Where Temple's bound loses for ¹Σ⁺, ³Σ⁺ and ³Π in Li₃⁷⁺ (line with spacings R and 2R, R = 0.8 bohr)

Two electrons move in the continuum around fixed nuclei: Li(1), Li(2) and Li(3) lie on a line in that order, with spacings R and 2R, where R = 0.8. In atomic units Ĥ = h₁ + h₂ + 1/r₁₂, with h = −∇²/2 − 3/r_Li(1) − 3/r_Li(2) − 3/r_Li(3). Energies omit the nuclear repulsion, 9/0.8 + 9/1.6 + 9/2.4 = 20.625. The point group is C∞v, of whose rotations about the z axis only multiples of 45° are used to sort the states. In each of the sectors ¹Σ⁺ (totally symmetric), ³Σ⁺ and ³Π (transforming like x), the levels are E₀ ≤ E₁ ≤ …, with each multiplet counted once. How is a trial function's residual spread over kinetic energy, and what does weighting it gain?

Bounds are rounded outwards (lower ones and ρ down, upper ones up), and gaps and percentages come from the printed numbers. Gaps, w and w·m are rounded up, and shares of ‖r‖² down.

Certified lower bounds on the levels of h include −10.691 (1σ), −7.969 (2σ), −7.482 (3σ), −5.207 (1π), −3.916 (2π) and −2.970 (3π). Their sums bound the levels of Ĥ, as the repulsion is positive. Bazley's projection, 1/r₁₂ ≥ (Q r₁₂ Q)⁻¹ with Q spanned by the pairs of 30 orbitals, restores part of it:

sector | some low configurations without repulsion | Bazley's E₀ ≥ | Bazley's E₁ ≥
¹Σ⁺ | (1σ)² −21.382, 1σ 2σ −18.660, 1σ 3σ −18.173 | −19.785 | −17.844
³Σ⁺ | 1σ 2σ −18.660, 1σ 3σ −18.173, 2σ 3σ −15.451 | −17.920 | −17.307
³Π | 1σ 1π −15.898, 1σ 2π −14.607, 1σ 3π −13.661 | −14.997 | −13.991

For a normalized ψ of K symmetrized correlated Gaussians, λ = ⟨Ĥ⟩ is an upper bound and r = (Ĥ − λ)ψ is the residual. If λ < ρ ≤ E₁, then (Ĥ − E₀)(Ĥ − ρ) ≥ 0, which gives Temple's E₀ ≥ λ − ‖r‖²/(ρ − λ). Even with half its kinetic energy, h is certified to stay above −16.6. So with T the electrons' kinetic energy and any s > 0, Ĥ + c ≥ (T + s)/2 for c = 33.2 + s/2. Dividing the product by Ĥ + c discounts the residual's short wavelengths, and gives the weighted bound E₀ ≥ λ − μ(ρ + c)/(ρ − λ) for a certified μ ≥ 2⟨r|(T + s)⁻¹|r⟩. Both norms are rounded up far enough to cover the rounding of λ.

Both norms come from m(t) = ⟨r|exp(−tT)|r⟩, in which kinetic energies above about 1/t are damped: ‖r‖² = m(0), and μ must be at least 2∫exp(−st)m(t)dt over t > 0. That integrand is convex, so trapezoids overestimate it, and any μ ≥ Σ w·m will do. The weight w is exp(−st) times the lengths of the intervals beside t, with 2/s for the unbounded one. Each sector's first table has m for several bases, and that sum for the largest, all rounded up. Its second compares some smaller bases' gaps with their error, estimated by the height δ of their λ above the best one.

¹Σ⁺ has ρ = −17.844, s = 5 and c = 35.7:

t | m, K = 16 | m, K = 64 | m, K = 256 | w | w·m
0 | 16.8 | 3.57 | 0.607 | 1.00×10⁻⁶ | 6.07×10⁻⁷
1×10⁻⁶ | not computed | not computed | 0.0664 | 5.00×10⁻⁶ | 3.32×10⁻⁷
5×10⁻⁶ | not computed | not computed | 0.0234 | 1.90×10⁻⁵ | 4.45×10⁻⁷
2×10⁻⁵ | not computed | 0.704 | 0.00812 | 9.50×10⁻⁵ | 7.72×10⁻⁷
0.0001 | 6.54 | 0.323 | 0.00236 | 0.000480 | 1.14×10⁻⁶
0.0005 | 2.43 | 0.101 | 0.000694 | 0.00190 | 1.32×10⁻⁶
0.002 | 1.03 | 0.0304 | 0.000234 | 0.00941 | 2.21×10⁻⁶
0.01 | 0.275 | 0.00698 | 5.62×10⁻⁵ | 0.0457 | 2.57×10⁻⁶
0.05 | 0.0458 | 0.000900 | 7.03×10⁻⁶ | 0.148 | 1.05×10⁻⁶
0.2 | 0.00599 | 7.21×10⁻⁵ | 8.28×10⁻⁷ | 0.203 | 1.69×10⁻⁷

The sum is at most 1.07×10⁻⁵. With μ = 1.07×10⁻⁵ and λ = −19.679867 the gap is 1.07×10⁻⁵·17.856/1.835867 ≤ 0.000105, against Temple's 0.607/1.835867 ≤ 0.331. So E₀ ∈ [−19.679972, −19.679867].

K | λ | δ | ‖r‖² | μ | Temple gap/δ | weighted gap/δ
2 | −18.945 | 0.735 | 55.0 | 1.43 | 68 | 32
4 | −19.427 | 0.253 | 43.4 | 0.467 | 108 | 21
8 | −19.600 | 0.0799 | 31.4 | 0.165 | 224 | 21
16 | −19.658 | 0.0219 | 16.8 | 0.0397 | 423 | 18
32 | −19.6755 | 0.00437 | 9.85 | 0.0101 | 1231 | 23

³Σ⁺ has ρ = −17.307, s = 5 and c = 35.7:

t | m, K = 16 | m, K = 64 | m, K = 256 | w | w·m
0 | 28.9 | 6.75 | 0.946 | 1.00×10⁻⁶ | 9.46×10⁻⁷
1×10⁻⁶ | not computed | not computed | 0.169 | 5.00×10⁻⁶ | 8.45×10⁻⁷
5×10⁻⁶ | not computed | not computed | 0.0478 | 1.90×10⁻⁵ | 9.09×10⁻⁷
2×10⁻⁵ | not computed | 2.32 | 0.0159 | 9.50×10⁻⁵ | 1.52×10⁻⁶
0.0001 | not computed | 0.792 | 0.00496 | 0.000480 | 2.39×10⁻⁶
0.0005 | 9.85 | 0.230 | 0.00160 | 0.00190 | 3.04×10⁻⁶
0.002 | 3.53 | 0.0773 | 0.000575 | 0.00941 | 5.42×10⁻⁶
0.01 | 0.730 | 0.0176 | 0.000142 | 0.0457 | 6.49×10⁻⁶
0.05 | 0.125 | 0.00241 | 1.99×10⁻⁵ | 0.148 | 2.95×10⁻⁶
0.2 | 0.0179 | 0.000239 | 2.15×10⁻⁶ | 0.203 | 4.37×10⁻⁷

The sum is at most 2.50×10⁻⁵. With μ = 2.50×10⁻⁵ and λ = −17.911746 the gap is 2.50×10⁻⁵·18.393/0.604746 ≤ 0.000761, against Temple's 0.946/0.604746 ≤ 1.57. So E₀ ∈ [−17.912507, −17.911746].

K | λ | δ | ‖r‖² | μ | Temple gap/δ | weighted gap/δ
8 | −17.631 | 0.281 | 46.3 | 0.546 | 509 | 110
16 | −17.854 | 0.0577 | 28.9 | 0.123 | 916 | 72
32 | −17.901 | 0.0107 | 14.7 | 0.0242 | 2313 | 70

³Π has ρ = −13.991, s = 10 and c = 38.2 (its Gaussians also reach ³Φ, which Bazley's bound puts above −13.321):

t | m, K = 16 | m, K = 64 | m, K = 256 | w | w·m
0 | 11.3 | 2.69 | 0.708 | 5.00×10⁻⁶ | 3.54×10⁻⁶
5×10⁻⁶ | not computed | not computed | 0.0481 | 2.00×10⁻⁵ | 9.62×10⁻⁷
2×10⁻⁵ | not computed | 0.670 | 0.0190 | 9.50×10⁻⁵ | 1.81×10⁻⁶
0.0001 | 5.55 | 0.247 | 0.00892 | 0.000480 | 4.29×10⁻⁶
0.0005 | 2.27 | 0.0883 | 0.00418 | 0.00190 | 7.95×10⁻⁶
0.002 | 0.783 | 0.0332 | 0.00201 | 0.00932 | 1.88×10⁻⁵
0.01 | 0.262 | 0.00973 | 0.000635 | 0.0435 | 2.77×10⁻⁵
0.05 | 0.0524 | 0.00172 | 0.000104 | 0.116 | 1.21×10⁻⁵
0.2 | 0.00690 | 0.000225 | 1.09×10⁻⁵ | 0.0474 | 5.17×10⁻⁷

The sum is at most 7.77×10⁻⁵. With μ = 7.77×10⁻⁵ and λ = −14.97918 the gap is 7.77×10⁻⁵·24.209/0.98818 ≤ 0.00191, against Temple's 0.708/0.98818 ≤ 0.717. So E₀ ∈ [−14.98109, −14.97918].

K | λ | δ | ‖r‖² | μ | Temple gap/δ | weighted gap/δ
2 | −14.376 | 0.603 | 26.2 | 0.659 | 113 | 69
4 | −14.755 | 0.224 | 24.2 | 0.274 | 141 | 39
8 | −14.905 | 0.0742 | 19.4 | 0.122 | 286 | 44
16 | −14.960 | 0.0192 | 11.3 | 0.0332 | 607 | 43

At most 2.72 m(t) of ‖r‖² can lie at kinetic energies T < 1/t, so the rest lies higher. That share is shown for the largest basis, using a lower bound on its ‖r‖². The table also gives the factors by which the error and the two norms fall as K grows, and the enclosure's width relative to the ionization energy (the ion's ground energy, from a separate trial function, less this level's upper bound: −10.688 + 19.679 = 8.991 for ¹Σ⁺, −10.688 + 17.911 = 7.223 for ³Σ⁺, −10.688 + 14.979 = 4.291 for ³Π).

sector | share of ‖r‖² | K | δ falls by | μ by | ‖r‖² by | width | seconds for the largest basis
¹Σ⁺ | 1 − 2.72·0.0664/0.605 ≥ 70% at T > 1000000 | 8 → 32 | 18 | 16 | 3.2 | 0.0012% | 37
³Σ⁺ | 1 − 2.72·0.0478/0.944 ≥ 86% at T > 200000 | 8 → 32 | 26 | 23 | 3.1 | 0.011% | 36
³Π | 1 − 2.72·0.0481/0.706 ≥ 81% at T > 200000 | 4 → 16 | 12 | 8.3 | 2.1 | 0.045% | 60